Inner projections for two particles on a 3-sphere, with Rydberg-dressed repulsion

Two spin-½ fermions on the surface of a 3-sphere in ℝ⁴ have H = −½(∇₁² + ∇₂²) + V, with V = 8/(1 + r⁶) along the chord r, for unit radius. E is the lowest level of symmetry ¹S, whose states are functions of r alone.

Bounds are rounded outwards (lower ones down, upper ones up). Gaps come from the printed numbers.

Write the state as f(r) times the free state with orbital momenta 0 and 0. On f, H = K + V, and means ⟨…⟩ have the weight r²(4 − r²)^(1/2) on [0, 2]. Here Krᵏ = ¼k(k + 4) rᵏ − k(k + 1) rᵏ⁻², so Kr² = −6 + 3r² and Kr³ = −12r + (21/4)r³. Its levels are 0, 3, 8, … ⟨Krᵏ⟩ = 0 and ⟨r⟩ = μ = (64/15)/π ≈ 1.358122 give ⟨r²⟩ = 2, ⟨r³⟩ = (16/7)μ, ⟨r⁴⟩ = 5, ⟨r⁵⟩ = (128/21)μ, ⟨r⁶⟩ = 14, ⟨r⁷⟩ = (4096/231)μ, ⟨r⁸⟩ = 42, ⟨r⁹⟩ = (163840/3003)μ, ⟨r¹⁰⟩ = 132, ⟨r¹¹⟩ = (524288/3003)μ and ⟨r¹²⟩ = 429.

Schwarz's inequality gives V ≥ |g⟩⟨g|/⟨g²/V⟩ for any g. Choosing g = (K − ε)f makes this weaker repulsion solvable: it lifts as many of K's levels above ε as the quadratic form G = ⟨fg⟩ + ⟨g²/V⟩ has negative directions. Try f = 1, with Kf = 0 and 1/V = (1 + r⁶)/8:
⟨(1 + r⁶)f²⟩ = ⟨1 + r⁶⟩ = 1 + 14 = 15.
So G = (15/8)ε² − ε, negative from 0 to 0.533. Hence E ≥ 0.533.

At ε = 1.156, one level must be lifted:
f = 1 + 10.2r² − 1.77r³
g = −62.356 + 21.24r + 18.8088r² − 7.24638r³
⟨fg⟩ ≈ ⟨−62.356 + 21.24r − 617.2224r² + 319.77174r³ + 154.25496r⁴ − 107.20465r⁵ + 12.826093r⁶⟩ ≈ −211.902
⟨g²/V⟩ ≈ ⟨486.03384 − 331.11036r − 236.81818r² + 212.83855r³ + 5.7430919r⁴ − 34.073928r⁵ + 492.59759r⁶ − 331.11036r⁷ − 236.81818r⁸ + 212.83855r⁹ + 5.7430919r¹⁰ − 34.073928r¹¹ + 6.5637529r¹²⟩ ≈ 211.780.
G ≈ −0.122 < 0, so E ≥ 1.156. Bazley's projection on 1, 2, 4, 8 and 16 of K's eigenfunctions gives 0.533, 1.106, 1.164, 1.17591 and 1.176041378.

Building f from the first n of 1, r², r³, …, with Rayleigh–Ritz in the same, encloses E. Gaps are relative to V's shift of this level, about 1.18.
n | lower | upper | gap | time
2 | 1.106 | 1.181 | 6.4% | 9 ms
3 | 1.156 | 1.180 | 2.0% | 10 ms
4 | 1.1687 | 1.1764 | 0.65% | 20 ms
6 | 1.1749 | 1.1761 | 0.10% | 30 ms
8 | 1.17588 | 1.17605 | 0.014% | 40 ms
12 | 1.1760386 | 1.1760415 | 0.00025% | 80 ms
16 | 1.176041353 | 1.176041393 | 3.4×10⁻⁶% | 0.14 s
So, with Bazley's lower bound, 1.176041378 ≤ E ≤ 1.176041393.